Anticommuting sets for the Majorana–Hubbard model on an open ladder of four rungs

The γᵢ are Hermitian, with γᵢγⱼ + γⱼγᵢ = 2δᵢⱼ, and act on 16 states, of both fermion parities. A string is a Hermitian product such as iγ₁γ₂, and squares to 1. Enclose the lowest eigenvalue E₀ of
  (a) H = 2iγ₁γ₂ − iγ₁γ₃ + 2iγ₂γ₄ − iγ₃γ₄ − 2iγ₃γ₅ − iγ₄γ₆ − iγ₅γ₆ − 2iγ₅γ₇ − 2iγ₆γ₈ − 2iγ₇γ₈ + 2γ₁γ₂γ₃γ₄ − 2γ₃γ₄γ₅γ₆ − 2γ₅γ₆γ₇γ₈
  (b) H = iγ₁γ₂ − iγ₁γ₃ − iγ₂γ₄ − iγ₃γ₄ + iγ₃γ₅ + iγ₄γ₆ − iγ₅γ₆ − iγ₅γ₇ − iγ₆γ₈ + iγ₇γ₈ − 2γ₁γ₂γ₃γ₄ + γ₃γ₄γ₅γ₆ − 2γ₅γ₆γ₇γ₈

Bounds are rounded outwards (lower ones down, upper ones up). Percentages come from the rounded numbers as printed.

(a) Giving each term its own lowest eigenvalue, E₀ ≥ −22. These terms anticommute:
  iγ₁γ₂ with iγ₁γ₃, iγ₂γ₄
  iγ₁γ₃ with iγ₃γ₄, iγ₃γ₅, γ₃γ₄γ₅γ₆
  iγ₂γ₄ with iγ₃γ₄, iγ₄γ₆, γ₃γ₄γ₅γ₆
  iγ₃γ₄ with iγ₃γ₅, iγ₄γ₆
  iγ₃γ₅ with iγ₅γ₆, iγ₅γ₇, γ₁γ₂γ₃γ₄, γ₅γ₆γ₇γ₈
  iγ₄γ₆ with iγ₅γ₆, iγ₆γ₈, γ₁γ₂γ₃γ₄, γ₅γ₆γ₇γ₈
  iγ₅γ₆ with iγ₅γ₇, iγ₆γ₈
  iγ₅γ₇ with iγ₇γ₈, γ₃γ₄γ₅γ₆
  iγ₆γ₈ with iγ₇γ₈, γ₃γ₄γ₅γ₆
A sum Σ aP of mutually anticommuting strings squares to Σ a², so it is at least −√(Σ a²). Splitting the terms into such groups,
  2iγ₁γ₂ + 2iγ₂γ₄ ≥ −√(4 + 4) = −2√2
  −iγ₁γ₃ − iγ₃γ₄ ≥ −√(1 + 1) = −√2
  2γ₁γ₂γ₃γ₄ − 2iγ₃γ₅ ≥ −√(4 + 4) = −2√2
  −iγ₄γ₆ − 2γ₅γ₆γ₇γ₈ ≥ −√(1 + 4) = −√5
  −2γ₃γ₄γ₅γ₆ − 2iγ₆γ₈ ≥ −√(4 + 4) = −2√2
  −2iγ₅γ₇ − 2iγ₇γ₈ ≥ −√(4 + 4) = −2√2
  −iγ₅γ₆ ≥ −1
and E₀ ≥ −1 − 9√2 − √5 ≥ −15.9640.

Putting a = ⟨P⟩ gives Σ⟨P⟩² ≤ 1 on any such set. These inequalities can be added with weights, even where the sets overlap. The weighted sets
  5 × {iγ₁γ₂, iγ₂γ₄}
  2 × {iγ₁γ₃, iγ₃γ₄, iγ₃γ₅}
  4 × {iγ₃γ₅, γ₁γ₂γ₃γ₄}
  1 × {iγ₂γ₄, iγ₃γ₄, iγ₄γ₆}
  1 × {iγ₁γ₃, γ₃γ₄γ₅γ₆}
  2 × {iγ₃γ₅, iγ₅γ₆, iγ₅γ₇}
  4 × {iγ₅γ₇, γ₃γ₄γ₅γ₆}
  1 × {iγ₄γ₆, iγ₅γ₆, iγ₆γ₈}
  5 × {iγ₆γ₈, iγ₇γ₈}
  1 × {iγ₃γ₅, γ₅γ₆γ₇γ₈}
  3 × {iγ₄γ₆, γ₅γ₆γ₇γ₈}
add up to 5⟨iγ₁γ₂⟩² + 3⟨iγ₁γ₃⟩² + 6⟨iγ₂γ₄⟩² + 3⟨iγ₃γ₄⟩² + 9⟨iγ₃γ₅⟩² + 5⟨iγ₄γ₆⟩² + 3⟨iγ₅γ₆⟩² + 6⟨iγ₅γ₇⟩² + 6⟨iγ₆γ₈⟩² + 5⟨iγ₇γ₈⟩² + 4⟨γ₁γ₂γ₃γ₄⟩² + 5⟨γ₃γ₄γ₅γ₆⟩² + 4⟨γ₅γ₆γ₇γ₈⟩² ≤ 29. By Cauchy–Schwarz, with each squared coupling divided by its coefficient in that sum,
  ⟨H⟩² ≤ 29·(4/5 + 1/3 + 4/6 + 1/3 + 4/9 + 1/5 + 1/3 + 4/6 + 4/6 + 4/5 + 4/4 + 4/5 + 4/4) = 10498/45,
so E₀ ≥ −15.2738.

For an upper bound, start from the state with iγ₁γ₃ = iγ₅γ₇ = iγ₆γ₈ = 1, iγ₂γ₄ = −1. With c = cos θ and s = sin θ, U = exp(iθG/2) has U†PU = cP + i·sPG if P anticommutes with G. Apply U in turn for
  G = iγ₃γ₇, c₁ = 24/25, s₁ = 7/25
  G = γ₃γ₄γ₅γ₈, c₂ = 24/25, s₂ = 7/25
  G = iγ₁γ₄, c₃ = 24/25, s₃ = 7/25
Only products of the fixed strings have nonzero means in the starting state, so ⟨iγ₁γ₂⟩ = −c₂s₃ = −168/625, ⟨iγ₁γ₃⟩ = c₁c₂c₃ = 13824/15625, ⟨iγ₂γ₄⟩ = −c₂c₃ = −576/625, ⟨iγ₃γ₄⟩ = −c₁c₂s₃ = −4032/15625, ⟨iγ₃γ₅⟩ = s₁ = 7/25, ⟨iγ₄γ₆⟩ = s₁s₂c₃ = 1176/15625, ⟨iγ₅γ₆⟩ = ⟨iγ₇γ₈⟩ = 0, ⟨iγ₅γ₇⟩ = c₁c₂ = 576/625, ⟨iγ₆γ₈⟩ = c₂ = 24/25, ⟨γ₁γ₂γ₃γ₄⟩ = −c₁ = −24/25, ⟨γ₃γ₄γ₅γ₆⟩ = s₂c₃ = 168/625, ⟨γ₅γ₆γ₇γ₈⟩ = c₁ = 24/25. This gives ⟨H⟩ = 2·(−168/625) − 13824/15625 + 2·(−576/625) + 4032/15625 − 2·(7/25) − 1176/15625 − 2·(576/625) − 2·(24/25) + 2·(−24/25) − 2·(168/625) − 2·(24/25) ≤ −11.7835.

Hence −15.2738 ≤ E₀ ≤ −11.7835, a gap of 30% of the trial energy's depth below the spectrum's mean (at 0). Numerically (uncertified) E₀ ≈ −11.8861, so the lower bound has 97% of the slack. In the numerical ground state the sets have Σ⟨P⟩² ≈ 0.89, 0.93, 0.98, 0.93, 0.87, 0.93, 0.89, 0.93, 0.89, 0.98, 0.92. Equality in the bound would need, among other things, ⟨iγ₇γ₈⟩ ≈ 0.76, ⟨iγ₁γ₂⟩ ≈ −0.76 and ⟨γ₃γ₄γ₅γ₆⟩ ≈ 0.76, where that state has 0.11, −0.18 and 0.28.

(b) Term by term, E₀ ≥ −15. Grouping the terms,
  −iγ₁γ₃ − iγ₃γ₄ ≥ −√(1 + 1) = −√2
  −iγ₂γ₄ + γ₃γ₄γ₅γ₆ ≥ −√(1 + 1) = −√2
  −2γ₁γ₂γ₃γ₄ + iγ₄γ₆ ≥ −√(4 + 1) = −√5
  iγ₃γ₅ − 2γ₅γ₆γ₇γ₈ ≥ −√(1 + 4) = −√5
  −iγ₅γ₆ − iγ₆γ₈ ≥ −√(1 + 1) = −√2
  −iγ₅γ₇ + iγ₇γ₈ ≥ −√(1 + 1) = −√2
  iγ₁γ₂ ≥ −1
and E₀ ≥ −1 − 4√2 − 2√5 ≥ −11.1290.

The weighted sets
  2 × {iγ₁γ₂, iγ₁γ₃}
  2 × {iγ₁γ₂, iγ₂γ₄}
  1 × {iγ₁γ₃, iγ₃γ₄, iγ₃γ₅}
  6 × {iγ₃γ₅, γ₁γ₂γ₃γ₄}
  3 × {iγ₂γ₄, iγ₃γ₄, iγ₄γ₆}
  2 × {iγ₁γ₃, γ₃γ₄γ₅γ₆}
  3 × {iγ₃γ₅, iγ₅γ₆, iγ₅γ₇}
  2 × {iγ₅γ₇, γ₃γ₄γ₅γ₆}
  1 × {iγ₄γ₆, iγ₅γ₆, iγ₆γ₈}
  4 × {iγ₆γ₈, iγ₇γ₈}
  6 × {iγ₄γ₆, γ₅γ₆γ₇γ₈}
add up to 4⟨iγ₁γ₂⟩² + 5⟨iγ₁γ₃⟩² + 5⟨iγ₂γ₄⟩² + 4⟨iγ₃γ₄⟩² + 10⟨iγ₃γ₅⟩² + 10⟨iγ₄γ₆⟩² + 4⟨iγ₅γ₆⟩² + 5⟨iγ₅γ₇⟩² + 5⟨iγ₆γ₈⟩² + 4⟨iγ₇γ₈⟩² + 6⟨γ₁γ₂γ₃γ₄⟩² + 4⟨γ₃γ₄γ₅γ₆⟩² + 6⟨γ₅γ₆γ₇γ₈⟩² ≤ 32. By Cauchy–Schwarz,
  ⟨H⟩² ≤ 32·(1/4 + 1/5 + 1/5 + 1/4 + 1/10 + 1/10 + 1/4 + 1/5 + 1/5 + 1/4 + 4/6 + 1/4 + 4/6) = 344/3,
so E₀ ≥ −10.7083.

For an upper bound, start from the state with iγ₁γ₂ = iγ₇γ₈ = −1, iγ₃γ₄ = iγ₅γ₆ = 1. Apply U in turn for
  G = iγ₆γ₇, c₁ = 4/5, s₁ = 3/5
  G = iγ₁γ₄, c₂ = 4/5, s₂ = 3/5
Then ⟨iγ₁γ₂⟩ = −c₂ = −4/5, ⟨iγ₁γ₃⟩ = ⟨iγ₂γ₄⟩ = s₂ = 3/5, ⟨iγ₃γ₄⟩ = c₂ = 4/5, ⟨iγ₃γ₅⟩ = ⟨iγ₄γ₆⟩ = 0, ⟨iγ₅γ₆⟩ = c₁ = 4/5, ⟨iγ₅γ₇⟩ = ⟨iγ₆γ₈⟩ = s₁ = 3/5, ⟨iγ₇γ₈⟩ = −c₁ = −4/5, ⟨γ₁γ₂γ₃γ₄⟩ = ⟨γ₅γ₆γ₇γ₈⟩ = 1, ⟨γ₃γ₄γ₅γ₆⟩ = −c₁c₂ = −16/25. This gives ⟨H⟩ = −4/5 − 3/5 − 3/5 − 4/5 − 4/5 − 3/5 − 3/5 − 4/5 − 2 − 16/25 − 2 = −10.24.

Hence −10.7083 ≤ E₀ ≤ −10.24, a gap of 4.6% of the trial energy's depth below the spectrum's mean (at 0). Numerically E₀ ≈ −10.2958, so the lower bound has 88% of the slack. In the ground state the sets have Σ⟨P⟩² ≈ 0.99, 0.99, 0.99, 0.99, 0.99, 0.79, 0.99, 0.79, 0.99, 0.99, 0.99. Equality in the bound would need, among other things, ⟨iγ₃γ₅⟩ ≈ −0.30, ⟨iγ₄γ₆⟩ ≈ −0.30 and ⟨γ₃γ₄γ₅γ₆⟩ ≈ −0.75, where that state has −0.04, −0.04 and −0.65.